A one-dimensional cluster A₃B with contact forces

The real line holds three bosons A of mass 2 and one particle B of mass 5. H = Σpᵢ²/2mᵢ + Σgᵢⱼδ(xᵢ − xⱼ) over six pairs (ħ = 1), where g(AA) = −1 and g(AB) = −1. Is A₃B stable, and where is the bottom E of its spectrum?

Decimal bounds, including those on the margin of stability, are rounded outwards (lower ones down, upper ones up). Percentages come from the printed bounds.

A pair of reduced mass μ has the cusp exp(−κ|x|), with κ = −μg: κ(AA) = 1 × 1 = 1 and κ(AB) = 1 × 10/7 = 10/7. So A₂ is bound at −½ × 1 × 1 = −1/2 and AB is bound at −½ × 10/7 × 1 = −5/7.

Hall–Post: the internal kinetic energy is the sum of the pairs' relative ones with weights (mᵢ + mⱼ)/11, and each weight divides that pair's energy. That gives E ≥ −3 × (1/2)/(4/11) − 3 × (5/7)/(7/11) = −2937/392 ≥ −7.4924.

Barta: E is at least the least Hψ/ψ of any positive ψ. The product ψ of the six cusps cancels every δ, and decays in each gap at the rate a = Σκ of the pairs spanning it. With vᵢ = −∂ᵢ ln ψ/mᵢ, the two orderings up to reflection have
ordering | a | v | Hψ/ψ = −Σ½mv² | probability
AAAB | 24/7, 34/7, 30/7 | −12/7, −5/7, 2/7, 6/7 | −144/49 − 25/49 − 4/49 − 90/49 = −263/49 | 4/9
AABA | 24/7, 34/7, 24/7 | −12/7, −5/7, 2/7, 12/7 | −144/49 − 25/49 − 10/49 − 144/49 = −323/49 | 5/9
The least value, in AABA, proves E ≥ −323/49 ≥ −6.5919. The probabilities go as 1/Πa, and averaging gives E ≤ −127/21 ≤ −6.0476.

The v need not be a gradient. Squaring ∂ᵢ + mᵢvᵢ proves E ≥ −max Σ½mv² whenever the separation speeds of two neighbours, before and after their exchange, add up to at least −2g: 2 for AA and 2 for AB. The optimum rounds to this, with v reversed and negated in mirror images.
ordering | v | Σ½mv²
AAAB | −1.79, −0.79, 0.21, 0.94 | 6.0813
AABA | −1.69, −0.69, 0.31, 1.58 | 6.06885
In AABA, for instance, AA has 2 × 1 = 2, AB has 1 + 1 = 2 with ABAA and BA has 1.27 + 0.73 = 2 with AAAB. Hence E ≥ −6.0813.

For an upper bound, let the rate in a gap depend freely on the two groups that it separates: a = 3.4 for A–A₂B, 4.5 for B–A₃ and 4.9 for A₂–AB.
ordering | probability | v | Σ½mv² | contacts Σga
AAAB | 0.4304 | −1.7, −0.75, 0.2, 0.9 | 5.518 | −3.4 − 4.9 − 4.5 = −12.8
AABA | 0.5696 | −1.7, −0.75, 0.3, 1.7 | 6.568 | −3.4 − 4.9 − 3.4 = −11.7
The unrounded entries give E ≤ −6.0578, and sums of 3, 8 and 24 such functions, with identical particles told apart and then symmetrized, give −6.0617, −6.0644 and −6.0652 (0.69 s).

Against E ≤ −6.0652, relative gaps are 24% for Hall–Post, 8.7% for Barta and 0.14% for the unrounded v, whose bound is −6.0738 (8 ms). Uncertified, the optimum's multipliers (and the trial state) give probability 0.598 (0.584) to AABA and 0.402 (0.416) to AAAB, while ⟨δ⟩ is 1.84 (1.83) for AA and 2.21 (2.21) for AB.

The same bound on the fragments gives thresholds of at least −2.5728 for A + A₂B, −2 for B + A₃ and −17/14 for A₂ + AB. So A₃B is stable, by at least 3.4924, or about 58% of |E|.